Six spin-polarized electrons on Haldane's sphere at 2l = 13 with Coulomb repulsion

N = 6 spin-polarized electrons share the 14 orbitals of one Landau level on a sphere, a finite shell with l = 13/2. That is the value 2l = 2 N + 1 of the anti-Pfaffian ν = 1/2 state. With n_m the number of pairs of angular momentum 2l − m (m odd), and Haldane's pseudopotentials V_m as coefficients,
H = 0.4835 n₁ + 0.3144 n₃ + 0.2585 n₅ + 0.2306 n₇ + 0.2151 n₉ + 0.2067 n₁₁ + 0.2034 n₁₃.
These are the rounded values for 1/r (in units of e²/εℓ) in the n = 0 Landau level, with r the chord in magnetic lengths ℓ and radius √(13/2). There is no neutralizing background. Bound the ground-state energy E.

Bounds are rounded outwards (lower ones down, upper ones up), and the certificate's constant down. Gaps come from the printed numbers.

The 7 numbers n_m ≥ 0 sum to 15. Spread evenly over the pair states they give 4.822, the mean energy of all 3,003 states. The occupations 10000111100001 of the L_z orbitals give E ≤ 4.443. An unrestricted determinant (60 ms) gives E ≤ 4.388. The best vector in 151 occupation states (20 ms) gives E ≤ 4.275. Gaps to the best upper bound are given as shares of the 0.547 gained below that mean.

Minimizing ⟨H⟩ over mean n_m, under conditions that every state obeys, bounds E from below. The rank-k density multipole has the square G_k = 6 + 2 Σ R_k(m) n_m ≥ 0, where the 6j symbol in R_k(m) = 14(−1)^m{13/2 13/2 13−m; 13/2 13/2 k} makes it a polynomial in x = (13 − m)(14 − m)/97.5 − 1: R₁ = x, R₂ = (195 x² + 2 x − 65)/128.
With G₁ alone, the minimum 4.009 has n₃ = 45/19 and n₅ = 240/19, where R₁ ≈ 0.128, −0.262 and G₁ = 0. Dually, with rounded multipliers, every V_m ≥ 0.2960 + 0.1434 R₁, and Σ R_k n_m ≥ −3, so E ≥ 15·0.2960 − 3·0.1434 ≥ 4.009.
With G₁ and G₂ alone, the minimum 4.141 has n₃ ≈ 7.28, n₅ = 195/38 and n₁₃ = 57/22, where R₂ ≈ −0.481, −0.408, 1.000 and G₁ = G₂ = 0. Dually, again with rounded multipliers, every V_m ≥ 0.3142 + 0.1509 R₁ + 0.0400 R₂, so E ≥ 15·0.3142 − 3·0.1909 ≥ 4.140.
With G₁, …, G₈ alone, the minimum 4.142 has n₃ ≈ 7.32, n₅ ≈ 5.03, n₁₁ ≈ 0.437 and n₁₃ ≈ 2.21, where R₇ ≈ −0.353, 0.336, 0.238, −1.000 and G₁ = G₂ = G₇ = 0.
With G₁, …, G₁₀ alone, the minimum 4.143 has n₃ ≈ 7.45, n₅ ≈ 4.71, n₁₁ ≈ 1.83 and n₁₃ ≈ 1.00, where R₉ ≈ −0.197, −0.306, 0.500, −1.000 and G₁ = G₂ = G₉ = 0.
Each row gives the bound, and the multipole that its minimum violates most, both from unrounded n_m.
conditions | E ≥ | gap | worst multipole | time
G_k, k ≤ 1 | 4.009 | 49% | G₂ = −6.6 | <1 ms
G_k, k ≤ 2 | 4.141 | 24% | G₉ = −5.2 | <1 ms
G_k, k ≤ 3 | 4.141 | 24% | G₉ = −5.2 | <1 ms
G_k, k ≤ 4 | 4.141 | 24% | G₉ = −5.2 | <1 ms
G_k, k ≤ 5 | 4.141 | 24% | G₉ = −5.2 | <1 ms
G_k, k ≤ 6 | 4.141 | 24% | G₉ = −5.2 | <1 ms
G_k, k ≤ 8 | 4.142 | 24% | G₉ = −4.0 | <1 ms
G_k, k ≤ 10 | 4.143 | 24% | all ≥ 0 | 1 ms
Onsager's choice, subtracting the potential's own multipole expansion, gives 3.123 (gap 211%).

A rounded certificate for the full linear program subtracts
0.0754 G₁ + 0.0202 G₂ + 0.0004 G₉
from H, leaving the constant −0.57600 and pair energies ≥ 0.31460. So E ≥ 15·0.31460 − 0.57600 ≥ 4.143. The best trial state's excess of 0.132 over that sits, by unrounded values, in n₁ (70%) and G₂ (26%), with the other 4% in smaller terms.

For cubic O, O†O + OO† has no three-body part, so it constrains the n_m too. Its positivity for O = a†a†a† (T1: 15 blocks up to 2×2, 30 ms) gives 4.154 (gap 22%). Adding O = a†a†a (T2: 19 blocks up to 7×7, 60 ms) gives 4.210 (gap 12%). In all, 4.210 ≤ E ≤ 4.275, with the lower bound from the run with T2, whose own certificate isn't printed.

The mean n_m at each optimum, and the structure factor from all the unrounded n_m (uncertified):
m | x | spread evenly | linear program | + T1, T2 | best trial
1 | 0.60 | 4.12 | 0 | 0.56 | 1.21
3 | 0.13 | 3.46 | 7.45 | 6.98 | 5.37
5 | −0.26 | 2.80 | 4.71 | 3.17 | 4.51
7 | −0.57 | 2.14 | 0 | 1.17 | 1.02
9 | −0.79 | 1.48 | 0 | 1.46 | 0.68
11 | −0.94 | 0.82 | 1.83 | 1.36 | 1.62
13 | −1.00 | 0.16 | 1.00 | 0.30 | 0.60
G_k/6 for k = 1, …, 12, linear program: 0, 0, 0.26, 2.63, 0.80, 1.05, 0.46, 0.38, 0, 0.31, 0.55, 1.30.
+ T1, T2: 0.00, 0.14, 0.53, 1.81, 1.34, 0.76, 0.47, 0.26, 0.29, 0.47, 0.72, 0.74.
Best trial: 0.00, 0.28, 0.56, 1.86, 0.69, 0.89, 0.69, 0.51, 0.29, 0.33, 0.57, 0.97.

Adding ⟨H⟩ ≤ 4.275 and extremizing each quantity proves that every ground state has 0.53 ≤ ⟨n₁⟩ ≤ 1.40, 4.64 ≤ ⟨n₃⟩ ≤ 7.36, 5.55 ≤ ⟨G₄⟩ ≤ 12.71 and G₁ ≤ 0.610. As L(L + 1) = 48.75 G₁, its angular momentum is L ≤ 4, out of a possible 24.